From DQ towards DQG, one inequality at a time: the propadienylidene radical anion (H₂CCC⁻) with C1–C2 at 2.3 Å, (7e, 7o)

The model geometry is planar C2v, with these bond lengths in Å: C1–C2 1.37; C2–C3 1.28; C1–H1, C1–H2 1.10. Angles: C1–C2–C3 180°, H1–C1–C2 122°. From there C1–C2 is set to 2.3 Å, the pieces moving rigidly. H is the Coulomb Hamiltonian of 7 electrons in the 7 natural orbitals of a ²B₁ CASSCF/cc-pVDZ solution, with 7 inner orbitals (6 a₁, 1 b₂) kept full. This finite model is defined by its integrals in double precision, and its lower bounds say nothing about the continuum.

Orbitals (C2v labels; main atomic weights):
1 (b₂): in-plane π(C2–C3); C2 2p 57%, C3 2p 42%
2 (b₁): π(C2–C3); C2 2p 57%, C3 2p 42%
3 (a₁): σ(C1–C2); C1 2p 40%, C2 2p 30%
4 (b₁): C1 2pπ
5 (a₁): σ*(C1–C2); C2 2p 31%, C1 2p 30%, C2 2s 19%
6 (b₁): π*(C2–C3); C3 2p 56%, C2 2p 43%
7 (b₂): in-plane π*(C2–C3); C3 2p 56%, C2 2p 43%

The determinant Φ with occupations |2221000⟩ and unpaired spins up lies at −114.4379 hartree. E is H's lowest doublet eigenvalue, in millihartree (mEh) from there, and −E will be called the correlation energy. Starting from the DQ lower bound, how much does each short violated inequality of type G buy?

Energy bounds are rounded outwards (lower ones down, upper ones up). The gaps and percentages that follow come from the printed numbers.

⟨H⟩ is linear in the one- and two-electron density matrices (the moments), so its minimum under conditions that every state obeys is a lower bound, here certified in interval arithmetic. The minimizing moments are called the optimum. With annihilators a, occupations n = a†a and their total N, ⟨B†B⟩ ≥ 0 for any linear combination B of monomials aa (D), a†a† (Q) or a†a (G). With S_z = S = 1/2, the sum rules are ⟨X(N↑ − 4)⟩ = ⟨X(N↓ − 3)⟩ = ⟨XS₊⟩ = 0 for X = 1 or a†a.

Full CI (208 ²B₁ functions) gives a state Ψ with the leading weights |2221000⟩ 0.821, |2201200⟩ 0.067, |2211100⟩ 0.033, |1121011⟩ 0.020, |0221002⟩ 0.016, |2021020⟩ 0.015 and occupations 1.928, 1.927, 1.804, 1.001, 0.197, 0.071, 0.071. Ψ proves E ≤ −131.70 and is numerically exact, so a lower bound's gap to that is its own slack. DQ gives E ≥ −760.0, a gap of 477% of the correlation energy, and DQG gives E ≥ −146.74 (11%, in 0.4 s). Each step below finds a few monomials that expose a violation in the last optimum, imposes the condition on all their combinations (a small block of its matrix), and minimizes again. Progress is given as a share of the way from DQ to DQG. Moments are uncertified, and those of the DQ optimum include the occupations 1.427, 1.424, 1.092, 1.002, 0.910, 0.572, 0.573.

Step 1. The optimum violates G on orbitals 1 [in-plane π(C2–C3)], 4 [C1 2pπ] and 7 [in-plane π*(C2–C3)]. Take B₁ = a†₇↑a₄↓ and B₂ = a†₁↑a₄↓.
rounded mean of | Ψ | DQ
B₁†B₁ = n₄↓(1−n₇↑) = n₄↓ − n₄↓n₇↑ | 0.026 | 0.146
B₂†B₂ = (1−n₁↑)n₄↓ = n₄↓ − n₁↑n₄↓ | 0.001 | −0.103
B₁†B₂ = −n₄↓a†₁↑a₇↑ | −0.001 | −0.400
The last column's −0.103 for B₂ is already impossible, and the cross term makes it worse. For B = B₁ + B₂, ⟨B†B⟩ = 0.146 − 0.103 − 2×0.400 = −0.757, against 0.025 in Ψ. Then E ≥ −757.3, up by 2.7, and 0.4% of the way.

Step 2. The optimum violates G on orbitals 2 [π(C2–C3)], 4 [C1 2pπ] and 6 [π*(C2–C3)]. Take B₁ = a†₆↑a₄↓ and B₂ = a†₂↑a₄↓.
rounded mean of | Ψ | after step 1
B₁†B₁ = n₄↓(1−n₆↑) = n₄↓ − n₄↓n₆↑ | 0.025 | 0.082
B₂†B₂ = (1−n₂↑)n₄↓ = n₄↓ − n₂↑n₄↓ | 0.001 | −0.071
B₁†B₂ = −n₄↓a†₂↑a₆↑ | 0.001 | 0.403
The last column's −0.071 for B₂ is already impossible, and the cross term makes it worse. For B = B₁ − B₂, ⟨B†B⟩ = 0.082 − 0.071 − 2×0.403 = −0.795, against 0.024 in Ψ. Then E ≥ −753.2, up by 4.1, and 1.1% of the way.

Step 3. The optimum violates G on orbitals 1 [in-plane π(C2–C3)], 4 [C1 2pπ] and 7 [in-plane π*(C2–C3)]. Take B₁ = a†₄↑a₁↓ and B₂ = a†₄↑a₇↓.
rounded mean of | Ψ | after step 2
B₁†B₁ = n₁↓(1−n₄↑) = n₁↓ − n₁↓n₄↑ | 0.024 | 0.209
B₂†B₂ = (1−n₄↑)n₇↓ = n₇↓ − n₄↑n₇↓ | 0.001 | −0.103
B₁†B₂ = (1 − n₄↑)a†₁↓a₇↓ | −0.001 | −0.366
The last column's −0.103 for B₂ is already impossible, and the cross term makes it worse. For B = B₁ + B₂, ⟨B†B⟩ = 0.209 − 0.103 − 2×0.366 = −0.626, against 0.023 in Ψ. Then E ≥ −748.9, up by 4.3, and 1.8% of the way.

Step 4. The optimum violates G on orbitals 2 [π(C2–C3)], 4 [C1 2pπ] and 6 [π*(C2–C3)]. Take B₁ = a†₄↑a₂↓ and B₂ = a†₄↑a₆↓.
rounded mean of | Ψ | after step 3
B₁†B₁ = n₂↓(1−n₄↑) = n₂↓ − n₂↓n₄↑ | 0.024 | 0.081
B₂†B₂ = (1−n₄↑)n₆↓ = n₆↓ − n₄↑n₆↓ | 0.001 | −0.052
B₁†B₂ = (1 − n₄↑)a†₂↓a₆↓ | 0.001 | 0.371
The last column's −0.052 for B₂ is already impossible, and the cross term makes it worse. For B = B₁ − B₂, ⟨B†B⟩ = 0.081 − 0.052 − 2×0.371 = −0.713, against 0.023 in Ψ. Then E ≥ −744.8, up by 4.1, and 2.5% of the way.

Step 5. The optimum violates G on orbitals 1 [in-plane π(C2–C3)], 4 [C1 2pπ] and 7 [in-plane π*(C2–C3)]. Take B₁ = a†₄↓a₁↓ and B₂ = a†₄↑a₇↑.
rounded mean of | Ψ | after step 4
B₁†B₁ = n₁↓(1−n₄↓) = n₁↓ − n₁↓n₄↓ | 0.939 | 0.291
B₂†B₂ = (1−n₄↑)n₇↑ = n₇↑ − n₄↑n₇↑ | 0.001 | 0.095
B₁†B₂ = a†₁↓a₄↓a†₄↑a₇↑ = a†₁↓a†₄↑a₇↑a₄↓ | 0.017 | 0.313
In the last column the cross term's size exceeds the Cauchy–Schwarz limit √(0.291×0.095) = 0.166. For B = B₁ − B₂, ⟨B†B⟩ = 0.291 + 0.095 − 2×0.313 = −0.240, against 0.906 in Ψ. Then E ≥ −744.6, up by 0.2, and 2.5% of the way.

Step 6. The optimum violates G on orbitals 3 [σ(C1–C2)], 4 [C1 2pπ] and 5 [σ*(C1–C2)]. Take B₁ = a†₄↑a₃↓ and B₂ = a†₄↑a₅↓.
rounded mean of | Ψ | after step 5
B₁†B₁ = n₃↓(1−n₄↑) = n₃↓ − n₃↓n₄↑ | 0.002 | 0.220
B₂†B₂ = (1−n₄↑)n₅↓ = n₅↓ − n₄↑n₅↓ | 0.000 | 0.137
B₁†B₂ = (1 − n₄↑)a†₃↓a₅↓ | 0.000 | −0.302
In the last column the cross term's size exceeds the Cauchy–Schwarz limit √(0.220×0.137) = 0.174. For B = B₁ + B₂, ⟨B†B⟩ = 0.220 + 0.137 − 2×0.302 = −0.247, against 0.002 in Ψ. Then E ≥ −743.7, up by 0.9, and 2.7% of the way.

Step 7. The optimum violates G on orbitals 1 [in-plane π(C2–C3)], 3 [σ(C1–C2)], 5 [σ*(C1–C2)] and 7 [in-plane π*(C2–C3)]. Take B₁ = a†₇↑a₃↓ and B₂ = a†₁↑a₅↓.
rounded mean of | Ψ | after step 6
B₁†B₁ = n₃↓(1−n₇↑) = n₃↓ − n₃↓n₇↑ | 0.859 | 0.232
B₂†B₂ = (1−n₁↑)n₅↓ = n₅↓ − n₁↑n₅↓ | 0.004 | 0.002
B₁†B₂ = a†₃↓a₇↑a†₁↑a₅↓ = a†₁↑a†₃↓a₇↑a₅↓ | 0.036 | 0.229
In the last column the cross term's size exceeds the Cauchy–Schwarz limit √(0.232×0.002) = 0.022. For B = B₁ − B₂, ⟨B†B⟩ = 0.232 + 0.002 − 2×0.229 = −0.224, against 0.791 in Ψ. Then E ≥ −742.3, up by 1.4, and 2.9% of the way.

Step 8. The optimum violates G on orbitals 2 [π(C2–C3)], 3 [σ(C1–C2)], 5 [σ*(C1–C2)] and 6 [π*(C2–C3)]. Take B₁ = a†₆↑a₃↓ and B₂ = a†₂↑a₅↓.
rounded mean of | Ψ | after step 7
B₁†B₁ = n₃↓(1−n₆↑) = n₃↓ − n₃↓n₆↑ | 0.858 | 0.248
B₂†B₂ = (1−n₂↑)n₅↓ = n₅↓ − n₂↑n₅↓ | 0.004 | −0.044
B₁†B₂ = a†₃↓a₆↑a†₂↑a₅↓ = a†₂↑a†₃↓a₆↑a₅↓ | −0.037 | −0.283
The last column's −0.044 for B₂ is already impossible, and the cross term makes it worse. For B = B₁ + B₂, ⟨B†B⟩ = 0.248 − 0.044 − 2×0.283 = −0.362, against 0.788 in Ψ. Then E ≥ −736.1, up by 6.2, and 3.9% of the way.

Step 9. The optimum violates G on orbitals 3 [σ(C1–C2)], 4 [C1 2pπ] and 5 [σ*(C1–C2)]. Take B₁ = a†₅↑a₄↓ and B₂ = a†₃↑a₄↓.
rounded mean of | Ψ | after step 8
B₁†B₁ = n₄↓(1−n₅↑) = n₄↓ − n₄↓n₅↑ | 0.002 | 0.186
B₂†B₂ = (1−n₃↑)n₄↓ = n₄↓ − n₃↑n₄↓ | 0.001 | 0.097
B₁†B₂ = −n₄↓a†₃↑a₅↑ | 0.000 | −0.332
In the last column the cross term's size exceeds the Cauchy–Schwarz limit √(0.186×0.097) = 0.134. For B = B₁ + B₂, ⟨B†B⟩ = 0.186 + 0.097 − 2×0.332 = −0.381, against 0.003 in Ψ. Then E ≥ −733.3, up by 2.8, and 4.4% of the way.

Step 10. The optimum violates G on orbitals 1 [in-plane π(C2–C3)] and 3 [σ(C1–C2)]. For B = a†₁↑a₃↓, B†B = (1−n₁↑)n₃↓ = n₃↓ − n₁↑n₃↓ has the mean 0.029 in Ψ, but −0.113 in that optimum. Then E ≥ −732.6, up by 0.7, and 4.5% of the way.

Some later steps, taken in the same way:
step | type | the block's lowest eigenvalue | E ≥ | of the way | gap over −E
15 | G | −0.060 | −726.2 | 5.5% | 451%
20 | G | −0.087 | −722.4 | 6.1% | 449%
30 | G | −0.11 | −712.0 | 7.8% | 441%
40 | G | −0.080 | −704.9 | 9.0% | 435%

At step 10, withdrawing the block of step 1, 2, 3, 4, 5, 6, 7, 8, 9 or 10 would cost 15.3, 11.8, 7.6, 5.9, under 0.1, 8.6, 8.3, 7.6, 3.0 or 0.7 mEh. After step 40, the whole matrix still has an eigenvalue of −1.2 in G.